Ternary alloy on the fcc lattice: how to share the energy among clusters

The infinite fcc lattice consists of the integer points (x, y, z) with x + y + z even, with metric R² = x² + y² + z². Each site holds an atom X, Y or Z. An X or Y has the energy −μ, and a pair of them has V, labelled by its symmetry class and species. Z has no energy.

class | R² | example | pairs per site
1 | 2 | (0,0,0) to (1,1,0) | 6
3 | 6 | (0,0,0) to (2,1,1) | 12

Bound the ground-state energy per site, E₀, for (V₁_XX, V₁_YY, V₁_XY, V₃_XX, V₃_YY, V₃_XY, μ_X, μ_Y) = (8, 6, 1, 2, 2, 2, 25, 38), (6, 4, −2, 3, 2, 1, 35, 32) and (12, 4, 6, 1, 2, −1, 51, 20).

With θ and P the fractions of sites and of ordered pairs that hold those species, the energy per site is E = 6V₁_XX P₁_XX + 6V₁_YY P₁_YY + 12V₁_XY P₁_XY + 12V₃_XX P₃_XX + 12V₃_YY P₃_YY + 24V₃_XY P₃_XY − μ_X θ_X − μ_Y θ_Y. If a cluster's energy ε averages to E over its symmetry images, then E₀ ≥ min ε. Equal shares divide each coefficient by the number of such terms in the cluster. Optimized shares, from a linear program, move weight between terms that are congruent under the lattice's symmetries. Consistent marginals also allow differences of congruent products that are not in H, which average to zero too. Every bound is checked exactly on all states. The clusters need not be nested, and a site's letter also stands for its value.

sites | cluster | terms in θ_X, θ_Y, P₁_XX, P₁_YY, P₁_XY, P₃_XX, P₃_YY, P₃_XY | states up to symmetry
4 | a (0,−1,−1), b (2,0,0), c (1,1,0), d (1,0,1) | 4, 4, 3, 3, 6, 3, 3, 6 | 30
5 | a (1,2,−1), b (0,0,0), c (2,0,0), d (0,1,1), e (2,1,1) | 5, 5, 2, 2, 4, 6, 6, 12 | 81
7 | a (0,1,−1), b (1,2,−1), c (0,0,0), d (1,1,0), e (2,2,0), f (1,0,1), g (2,1,1) | 7, 7, 12, 12, 24, 6, 6, 12 | 276
8 | a (1,0,−1), b (0,1,−1), c (1,−1,0), d (2,0,0), e (−1,1,0), f (0,2,0), g (1,0,1), k (0,1,1) | 8, 8, 12, 12, 24, 10, 10, 20 | 1053

The 4-site cluster can be checked by hand. The table below lists its states up to symmetry, with their sums of the terms in θ_X, θ_Y, P₁_XX, P₁_YY, P₁_XY, P₃_XX, P₃_YY, P₃_XY, and their energies.
For (8, 6, 1, 2, 2, 2, 25, 38), equal shares for (θ_X, θ_Y, P₁_XX, P₁_YY, P₁_XY, P₃_XX, P₃_YY, P₃_XY) are (−25/4, −19/2, 16, 12, 2, 8, 8, 8), which gives ε₁ ≥ −55/4. Adding (79/44)(bˣ + cˣ + dˣ) − (237/44)aˣ + (7/22)(bʸ + cʸ + dʸ) − (21/22)aʸ + (13/11)(aˣbʸ + aˣcʸ + aˣdʸ) − (13/11)(aʸbˣ + aʸcˣ + aʸdˣ) (aˣ is 1 if a holds X, and otherwise 0), which averages to 0, gives ε₁′ ≥ −128/11.
For (6, 4, −2, 3, 2, 1, 35, 32), equal shares are (−35/4, −8, 12, 8, −4, 12, 8, 4), which gives ε₂ ≥ −99/4. Adding (95/68)(bˣ + cˣ + dˣ) − (285/68)aˣ + (49/17)(bʸ + cʸ + dʸ) − (147/17)aʸ − (60/17)(aˣbʸ + aˣcʸ + aˣdʸ) + (60/17)(aʸbˣ + aʸcˣ + aʸdˣ), which averages to 0, gives ε₂′ ≥ −299/17.
For (12, 4, 6, 1, 2, −1, 51, 20), equal shares are (−51/4, −5, 24, 8, 12, 4, 8, −4), which gives ε₃ ≥ −91/4. Adding −(35/12)(bˣ + cˣ + dˣ) + (35/4)aˣ − (49/12)(bʸ + cʸ + dʸ) + (49/4)aʸ + (13/4)(aˣbʸ + aˣcʸ + aˣdʸ) − (13/4)(aʸbˣ + aʸcˣ + aʸdˣ), which averages to 0, gives ε₃′ ≥ −47/3.

abcd | sums of its terms | 4ε₁ | 11ε₁′ | 4ε₂ | 17ε₂′ | 4ε₃ | 12ε₃′
ZZZZ | 0, 0, 0, 0, 0, 0, 0, 0 | 0 | 0 | 0 | 0 | 0 | 0
ZZZX | 1, 0, 0, 0, 0, 0, 0, 0 | −25 | −49 | −35 | −125 | −51 | −188
ZZZY | 0, 1, 0, 0, 0, 0, 0, 0 | −38 | −101 | −32 | −87 | −20 | −109
ZZXX | 2, 0, 1, 0, 0, 0, 0, 0 | 14 | 78 | −22 | −46 | −6 | −88
ZZXY | 1, 1, 0, 0, 1, 0, 0, 0 | −55 | −128 | −83 | −280 | −23 | −153
ZZYY | 0, 2, 0, 1, 0, 0, 0, 0 | −28 | −70 | −32 | −38 | −8 | −122
ZXXX | 3, 0, 3, 0, 0, 0, 0, 0 | 117 | 381 | 39 | 237 | 135 | 300
ZXXY | 2, 1, 1, 0, 2, 0, 0, 0 | −8 | 21 | −86 | −269 | 70 | 91
ZXYY | 1, 2, 0, 1, 2, 0, 0, 0 | −37 | −75 | −99 | −299 | 37 | −22
ZYYY | 0, 3, 0, 3, 0, 0, 0, 0 | 30 | 93 | 0 | 147 | 36 | −39
XZZZ | 1, 0, 0, 0, 0, 0, 0, 0 | −25 | −128 | −35 | −220 | −51 | −48
XZZX | 2, 0, 0, 0, 0, 1, 0, 0 | −18 | −89 | −22 | −141 | −86 | −188
XZZY | 1, 1, 0, 0, 0, 0, 0, 1 | −31 | −128 | −51 | −299 | −87 | −166
XZXX | 3, 0, 1, 0, 0, 2, 0, 0 | 53 | 126 | 39 | 142 | −25 | −40
XZXY | 2, 1, 0, 0, 1, 1, 0, 1 | −16 | −67 | −54 | −288 | −74 | −162
XZYY | 1, 2, 0, 1, 0, 0, 0, 2 | 11 | 4 | −35 | −242 | −91 | −188
XXXX | 4, 0, 3, 0, 0, 3, 0, 0 | 188 | 517 | 148 | 629 | 132 | 396
XXXY | 3, 1, 1, 0, 2, 2, 0, 1 | 63 | 170 | −9 | −73 | 35 | 130
XXYY | 2, 2, 0, 1, 2, 1, 0, 2 | 34 | 87 | −54 | −299 | −30 | −40
XYYY | 1, 3, 0, 3, 0, 0, 0, 3 | 101 | 268 | 13 | −49 | −63 | −114
YZZZ | 0, 1, 0, 0, 0, 0, 0, 0 | −38 | −115 | −32 | −283 | −20 | 87
YZZX | 1, 1, 0, 0, 0, 0, 0, 1 | −31 | −89 | −51 | −280 | −87 | −188
YZZY | 0, 2, 0, 0, 0, 0, 1, 0 | −44 | −128 | −32 | −234 | −8 | 74
YZXX | 2, 1, 1, 0, 0, 0, 0, 2 | 40 | 113 | −22 | −73 | −58 | −175
YZXY | 1, 2, 0, 0, 1, 0, 1, 1 | −29 | −80 | −67 | −299 | −27 | −57
YZYY | 0, 3, 0, 1, 0, 0, 2, 0 | −2 | −9 | 0 | −49 | 36 | 157
YXXX | 3, 1, 3, 0, 0, 0, 0, 3 | 175 | 491 | 55 | 338 | 67 | 126
YXXY | 2, 2, 1, 0, 2, 0, 1, 2 | 50 | 144 | −54 | −160 | 50 | 100
YXYY | 1, 3, 0, 1, 2, 0, 2, 1 | 21 | 61 | −51 | −182 | 65 | 170
YYYY | 0, 4, 0, 3, 0, 0, 3, 0 | 88 | 242 | 64 | 272 | 112 | 336

For (8, 6, 1, 2, 2, 2, 25, 38), take species Y at (0,0,0); species X at (0,1,1); otherwise species Z, with periods (2,0,0), (0,2,0), (0,0,2) (4-site cell). Its moments (θ_X, θ_Y, P₁_XX, P₁_YY, P₁_XY, P₃_XX, P₃_YY, P₃_XY) are (1/4, 1/4, 0, 0, 1/12, 0, 0, 1/12), so E₀ ≤ −43/4. The table gives a lowest state of each cluster under equal shares, and its lower bounds. Gaps, in brackets, are relative to the ordering energy (a uniformly random configuration’s energy minus this one’s), 1/3 + 43/4 = 133/12. Consistent marginals gain nothing over optimized shares on these clusters.

sites | lowest state | equal | optimized
4 | ZZXY | −55/4 (27%) | −128/11 (8.0%)
5 | ZZZYY | −76/5 (40%) | −13 (20%)
7 | ZZYXYZZ | −94/7 (24%) | −43/4
8 | ZZXYXYZZ | −59/4 (36%) | −357/32 (3.7%)

So E₀ = −43/4. On 4 sites equal shares pick ZZXY, which, averaged over the cluster's symmetries, gives ⟨aˣ⟩ = 0 but ⟨bˣ⟩ = 1/3, although these are congruent.

For (6, 4, −2, 3, 2, 1, 35, 32), take species Y where 3x + z ≡ 0, 2 mod 6; species X for 3, 5; otherwise species Z (6-site cell). Its moments are (1/3, 1/3, 1/18, 1/18, 1/6, 1/18, 1/18, 1/9), so E₀ ≤ −17. Gaps, in brackets, are relative to the ordering energy, −9 + 17 = 8. Consistent marginals gain nothing over optimized shares on these clusters.

sites | lowest state | equal | optimized
4 | ZXYY | −99/4 (97%) | −299/17 (7.4%)
5 | ZXXYY | −174/5 (223%) | −49/2 (94%)
7 | ZXYYYXZ | −138/7 (34%) | −17
8 | ZXZYYYZX | −407/20 (42%) | −17

So E₀ = −17. On 4 sites equal shares pick ZXYY, which gives ⟨aʸ⟩ = 0 but ⟨bʸ⟩ = 2/3.

For (12, 4, 6, 1, 2, −1, 51, 20), take species Y where 3x + z ≡ 0 mod 6; species X for 1, 5; otherwise species Z (6-site cell). Its moments are (1/3, 1/6, 1/18, 0, 1/18, 1/18, 0, 1/9), so E₀ ≤ −43/3. Gaps, in brackets, are relative to the ordering energy, −11/3 + 43/3 = 32/3. An entry “same” repeats the bound to its left.

sites | lowest state | equal | optimized | marginals
4 | XZYY | −91/4 (79%) | −47/3 (13%) | same
5 | YZZXX | −142/5 (132%) | −45/2 (77%) | same
7 | ZXXZZZY | −136/7 (48%) | −134/9 (5.2%) | same
8 | ZXYYZZZX | −411/20 (58%) | −453/31 (2.6%) | −43/3

So E₀ = −43/3.

The linear programs for the two largest clusters took 0.1 s on 7 sites and 0.4 s on 8 sites.